Moment hierarchy for the spin-1/2 Heisenberg model on the bond-decorated kagome lattice

Spins 1/2 sit on the infinite kagome lattice with an extra site on every bond. Its 2D cell has nine sites (A1 to A3, B1 to B6), and B2(0,−1) is B2 shifted by (0,−1) cells. Each cell's twelve bonds are equivalent, with J = 1: A1–B1, A1–B2, A1–B4, A1–B5, A2–B1, A2–B2(0,−1), A2–B3, A2–B6(−1,0), A3–B3, A3–B4, A3–B5(1,−1), A3–B6.
H = Σ J Sᵢ·Sⱼ counts each bond once, with ħ = 1. Bound the ground-state energy per site, e.

Bounds and proved ranges are rounded outwards (lower ends down, upper ends up), and a tiny safety margin can shift even round values. Gaps and percentages come from the printed numbers.

Let c be the mean of ⟨S·S⟩ over the bonds. Then e = (4/3)c. Squares give a first bound. Their four-spin terms cancel by S×S = iS, and an unbonded pair is given its extreme S·S.
Let S be A1's spin, and L the sum over B1, B2, B4, B5. For U = −3S − 0.5 L + iS×L and V = 1.5 + S·L,
  0 ≤ U†·U + V² = 9 + 10S·L + L².
On average S·L = 4c and L² ≤ 6, so 40c ≥ −15.
Multiplying by 1/30 gives e ≥ −0.5000.

Any state bounds e from above. These repeat a unit along the given cell vectors, perhaps with commuting or disjoint gates on top, so that interval arithmetic can evaluate them on the infinite lattice.
optimized unit | repeated by | e ≤
nine unentangled spins | (1,0) (0,1) | −0.3333
nine spins with 12 commuting gates exp(−iθSᶻSᶻ), one a bond, in local axes | (1,0) (0,1) | −0.4619
one 16-site and one 11-site cluster | (1,1) (1,−2) | −0.4470
one 16-site and one 11-site cluster joined by five 4-site and one 3-site gate | (1,0) (1,−3) | −0.4739

The matrix ⟨P†Q⟩ over any list of operators is positive semidefinite in every state. A ground state averaged over symmetries keeps its energy, so entries can be equated under translations and 12 point operations, and many vanish or coincide by spin symmetries and time reversal. Optimizing over the remaining entries, or moments, is a semidefinite program, whose dual certificate is verified in interval arithmetic. Lists are centred on A1 and B1, with 1 included, and reach is the sum of an operator's sites' distances from the centre, in bonds. For example, with A1, B1, B2 as sites 0 to 2, the matrix's real part, summed over components, includes
P \ Q | S₀ | S₁ | S₂ | iS₀×S₁ | iS₀×S₂
S₀ | 3/4 | c | c | −c | −c
S₁ | c | 3/4 | ⟨S₁·S₂⟩ | c | 0
S₂ | c | ⟨S₁·S₂⟩ | 3/4 | 0 | c
iS₀×S₁ | −c | c | 0 | 3/8 − (1/2)c | (1/2)⟨S₁·S₂⟩
iS₀×S₂ | −c | 0 | c | (1/2)⟨S₁·S₂⟩ | 3/8 − (1/2)c

rung | operators added (how many at each centre) | moments | e ≥ | relative gap to −0.4739 | seconds
1 | Sᵢ to reach 1 (5+3) | 5 | −1.0001 | 111% | <0.1
2 | Sᵢ to reach 7 (91+75) | 156 | −1.0001 | 111% | <0.1
3 | Sᵢ·Sⱼ on bonds to reach 7 (28+28) | 221 | −0.6667 | 41% | 0.1
4 | Sᵢ×Sⱼ on bonds to reach 7 (28+28) | 351 | −0.5155 | 8.8% | 0.3
5 | rank-2 SᵢSⱼ on bonds to reach 7 (28+28) | 351 | −0.5155 | 8.8% | 0.3
6 | products of spins two steps apart to reach 4 (72+60) | 850 | −0.4896 | 3.3% | 0.6
7 | three-spin products to reach 3 (40+28) | 1381 | −0.4822 | 1.8% | 1
8 | Sᵢ·Sⱼ on bonds to reach 11 (68+68); Sᵢ×Sⱼ on bonds to reach 13 (108+86); rank-2 SᵢSⱼ on bonds to reach 11 (68+68); products of spins two steps apart to reach 8 (216+183); three-spin products to reach 7 (96+80) | 4345 | −0.4817 | 1.6% | 30
Rank 2 is the symmetric traceless part of the tensor product, and pairs two steps apart get all three products. Three-spin products live on connected triples, as Sᵢ(Sⱼ·Sₖ) and Sᵢ·(Sⱼ×Sₖ). The levels of a four-arm star require 4c ≥ −1.5, but rungs 1, 2, 3, 4 and 5 have −3.000, −3.000, −2.000, −1.547 and −1.547. Rung 6 has −1.469.

Starting from rung 7's −0.4822, each group of operators is either dropped or extended by one shell, and the extensions' gains were used to choose rung 8:
operators | e ≥ if dropped | next reach (how many) | moments | e ≥ if extended
Sᵢ | −0.4846 | 8 (109+107) | 1587 | −0.4822
Sᵢ·Sⱼ on bonds | −0.4823 | 9 (52+38) | 1480 | −0.4822
Sᵢ×Sⱼ on bonds | −0.4894 | 9 (52+38) | 1579 | −0.4821
rank-2 SᵢSⱼ on bonds | −0.4822 | 9 (52+38) | 1678 | −0.4822
products of spins two steps apart | −0.4838 | 6 (132+114) | 1828 | −0.4820
three-spin products | −0.4896 | 5 (40+52) | 1632 | −0.4821
Dropping three-spin products costs most, 0.0074 or 89% of that rung's gap. Adding Sᵢ·Sⱼ on bonds gained 0.3334 at first, but only 0.0001 of that is lost by dropping them now.

Rung 8 raises the −0.5000 worked out above to −0.4817, with a separate certificate that isn't printed. So −0.4817 ≤ e ≤ −0.4739, which is 0.1406 to 0.1484 below the unentangled state's −0.3333. Quantum Monte Carlo on 900 sites at temperature 1/40 gives an uncertified −0.4760 ± 0.0001, 73% of the way from the lower bound to the upper. Minimizing and maximizing a mean under rung 7 and e ≤ −0.4739 bounds it too.
symmetry-averaged mean | rung 8, uncertified | proved range
S·S on A1–A2 (2 steps) | 0.161 | 0.106 to 0.205
S·S on A1–B3 (3 steps) | −0.172 | −0.253 to −0.086
S·S on A1–B6 (3 steps) | −0.161 | −0.236 to −0.062
S·S on A1–A2(1,0) (4 steps) | 0.122 | −0.028 to 0.227
S·S on A1–A1(0,1) (4 steps) | 0.122 | −0.026 to 0.227

At other values of the spin S, rung 7 and a state with commuting gates, its repeating unit and angles chosen afresh for each row, give these bounds, beside the rung's uncertified means, all divided by S²:
S | e/S² ≥ | e/S² ≤ | relative gap | c | S·S on A1–A2
1 | −1.6242 | −1.5732 | 3.2% | −1.22 | 0.78
3/2 | −1.5240 | −1.4894 | 2.3% | −1.14 | 0.84
2 | −1.4749 | −1.4489 | 1.8% | −1.11 | 0.88
5/2 | −1.4459 | −1.4251 | 1.5% | −1.08 | 0.90
3 | −1.4268 | −1.4094 | 1.2% | −1.07 | 0.92